Torsional levels of chloromethanethiol

Let φ be the Cl–C–S–H dihedral angle of chloromethanethiol (SMILES SCCl). In cm⁻¹, on 2π-periodic functions,

H = −F d²/dφ² + V, F = 10.3, V = 589 − 153 cos φ + 363 cos 2φ + 303 cos 3φ − 2 cos 4φ + 7 cos 5φ.

V was fitted to MP2/def2-TZVPP energies along a relaxed scan (rms error 2 cm⁻¹), and F to the inverse reduced moment of inertia; the rounded numbers define H. Let E₀ < E₁ < … be the levels whose states are even in φ. Bound the ground level E₀ and the spacings above it, and find what they prove about the shape of chloromethanethiol. All claims are about this model, not about experiment.

Bounds, including derived ones, the tabulated min U and any figure marked "at least", are rounded outwards (lower ones down, upper ones up). Percentages come from the printed numbers.

Between 0° and 180°, V peaks at 0° (1107.0) and 141° (929.5). The well at 68° has V = 0.25 and V″ = 3434.9, so its harmonic quantum is √(2·10.3·3434.9) = 266.01 and its harmonic ground level 133.26. The well at 180° has V = 793.00 and V″ = 1329.0, so its harmonic quantum is √(2·10.3·1329.0) = 165.46 and its harmonic ground level 875.73.

For any S(φ), Barta's inequality with exp S gives E₀ ≥ min U, where U = V − 10.3(S″ + S′²). A cosine series S makes U a polynomial in cos φ, whose minimum is checked by Sturm's theorem.

S = 4.28 cos φ − 2.7 cos 2φ gives U ≈ 344.5 + 129.1 cos φ + 346.1 cos 2φ + 64.9 cos 3φ + 148.2 cos 4φ + 7.0 cos 5φ, with the minima 93.8 at 65° and 94.2 at 120°.

S = 1.83 cos φ − 1.85 cos 2φ − 0.734 cos 3φ gives a U with the minima 120.78 at 58°, 120.88 at 81° and 766 at 180°.

S = 3.7296 cos φ − 3.261 cos 2φ − 0.1933 cos 3φ − 0.2127 cos 4φ gives a U with the minima 124.67 at 57°, 124.69 at 79° and 124.68 at 134°.

cosines in S | best min U found | distance to the upper bound 128.667579, relative to the zero-point energy 128 | time
1 | 0.2 | 100% | 60 ms
2 | 93.8 | 27% | 100 ms
3 | 120.7 | 6.2% | 100 ms
4 | 124.6 | 3.2% | 200 ms
6 | 127.88 | 0.62% | 300 ms
8 | 128.45 | 0.17% | 500 ms
12 | 128.638 | 0.023% | 1.3 s

Excited levels need another argument. Keep cos mφ for m ≤ M. Within the omitted waves H ≥ 10.3m², and only the first 5 of them couple back, so a finite matrix bounds every level from below. That floor passes E₄ only from m ≈ √(861.6/10.3) = 9.1. The upper ends are Ritz values, and the results after this table use M = 24. Rows that would repeat the one above are left out.

M | E₀ | E₄ | time
8 | [128.39, 129.07] | [851, 868] | 7 ms
12 | [128.6662, 128.6717] | [861.562, 861.608] | 9 ms
16 | [128.667577, 128.667580] | [861.57951, 861.57966] | 10 ms
20 | [128.667578, 128.667579] | [861.579538, 861.579539] | 10 ms

In this table Barta's bound with 4 cosines is passed at M = 8. The lowest harmonic level, 133.26, is too high by at least 4.5.

With E₁ in [375.2170, 375.2171], the spacing E₁ − E₀ is 246.54 to 246.55. The same truncation works in the other sector, where the bounds are subtracted before rounding. Among sin mφ, the lowest level is 0.00028688 to 0.00028690 above E₀. E₀ is about 800.8 below the lowest peak, at 141°.

Which levels belong to the well at 180°? A Ritz vector's residual, over the certified distance to the neighbouring levels, bounds the error in any probability (Davis–Kahan), here by 8×10⁻⁶. The weights from 141° to 180°, with its symmetric images, are:

level | energy | weight
E₀ | [128.667578, 128.667579] | ≤ 0.001
E₁ | [375.2170, 375.2171] | ≤ 0.001
E₂ | [599.3881, 599.3882] | ≤ 0.001
E₃ | [794.0619, 794.0620] | [0.015, 0.016]
E₄ | [861.579538, 861.579539] | [0.932, 0.933]

So E₄ is the first of these levels to lie mostly in that range, and it is below the well's rim, 929.5. That conformer of chloromethanethiol is 732.91 to 732.92 cm⁻¹ above the ground level. Against the well at 68°, the minima alone would say 792.75, and the harmonic levels 742.47.

Gaps and ratios use the printed bounds unless stated. Intermediate decimals and uncertified values are each rounded from full precision, but the harmonic levels and the differences between wells use the printed ones.